Hydrogen in a spherical cavity with a Robin wall: local-energy bounds

In atomic units, H = −½∇² − 1/r acts in the 3D continuum region r < 2, with ∂ψ/∂r = −2ψ at r = 2. Bound E, the lowest level with ℓ = 0, from both sides. Levels are counted within that sector.

Bounds are rounded outwards (lower ones down, upper ones up). Gaps come from the printed numbers.

Put r = 2x and write the radial function as f(x). On 0 < x < 1,
  Hf = [−x f″ − 2f′ − 4f]/(8x).
The boundary condition is f′(1) = −4f(1). If f > 0 inside, E lies between the extremes of the local energy e = Hf/f (Barta). For e to stay finite, f needs f′(0) = −2f(0) (the cusp).

For f = a₀ + a₁x + a₂x² that means 2a₀ + a₁ = 0 and 4a₀ + 5a₁ + 6a₂ = 0, so f = 1 − 2x + x². It has a multiple zero at an end, and gives no two-sided bound.

Degree 4 allows:
  f = 13 − 26x + 22x² − 10x³ + 2x⁴,
  f′ = −26 + 44x − 30x² + 8x³,
  f″ = 44 − 60x + 24x²,
  8x·Hf = −28x + 32x² − 8x⁴,
  e = (−7 + 8x − 2x³)/(26 − 52x + 44x² − 20x³ + 4x⁴).
Expand both polynomials in x^j(1 − x)^(4 − j):
j | numerator | denominator | ratio
0 | −7 | 26 | −0.269
1 | −20 | 52 | −0.385
2 | −18 | 44 | −0.409
3 | −6 | 16 | −0.375
4 | −1 | 2 | −0.500
The denominators are positive, so f has no other zero and e is a weighted mean of the ratios. Rows 4 and 0 prove −0.500 ≤ E ≤ −0.269.

Degree 7 does better:
  f = 847 − 1694x + 1546x² − 930x³ + 408x⁴ − 136x⁵ + 32x⁶ − 4x⁷,
  f′ = −1694 + 3092x − 2790x² + 1632x³ − 680x⁴ + 192x⁵ − 28x⁶,
  f″ = 3092 − 5580x + 4896x² − 2720x³ + 960x⁴ − 168x⁵,
  8x·Hf = −2500x + 4976x² − 4440x³ + 2448x⁴ − 800x⁵ + 96x⁶ + 16x⁷,
  e = (−625 + 1244x − 1110x² + 612x³ − 200x⁴ + 24x⁵ + 4x⁶)/(1694 − 3388x + 3092x² − 1860x³ + 816x⁴ − 272x⁵ + 64x⁶ − 8x⁷).
Expand both polynomials in x^j(1 − x)^(7 − j):
j | numerator | denominator | ratio
0 | −625 | 1694 | −0.368949
1 | −3131 | 8470 | −0.369658
2 | −6771 | 18338 | −0.369233
3 | −8153 | 22070 | −0.369415
4 | −5847 | 15826 | −0.369455
5 | −2469 | 6690 | −0.369058
6 | −561 | 1518 | −0.369565
7 | −51 | 138 | −0.369565
Rows 1 and 0 prove −0.369658 ≤ E ≤ −0.368949.

The next level in the sector is Δ ≈ 2.36 higher. Polynomials fitted to flatten e about a numerical solution's energy, checked exactly, give:
degree | lower | upper | gap/Δ | seconds
4 | −0.396 | −0.336 | 0.025 | 0.006
6 | −0.36961 | −0.36911 | 2.1e-4 | 0.009
8 | −0.3693640 | −0.3693619 | 8.9e-7 | 0.01

At E ≈ −0.3694 the eigenfunction's series begins 1 − 2x + 1.83x² − 1.10x³ + 0.490x⁴ − 0.174x⁵, and f/847 begins 1 − 2x + 1.83x² − 1.10x³ + 0.482x⁴ − 0.161x⁵. The printed f of degree 7 has ⟨r⟩ ≈ 1.020, against 1.020 for the eigenfunction (both uncertified). Its bounds are 3.0e-4 Δ apart, while its mean energy agrees with E to 1e-8 Δ.

The sector's lowest level of H + gr² is concave in g, with slope ⟨r²⟩. Local-energy bounds put it above −0.357048 at g = 0.01, above −0.381755 at g = −0.01 and below −0.369362 at g = 0. The two chords give 1.2314 ≤ ⟨r²⟩ ≤ 1.2393.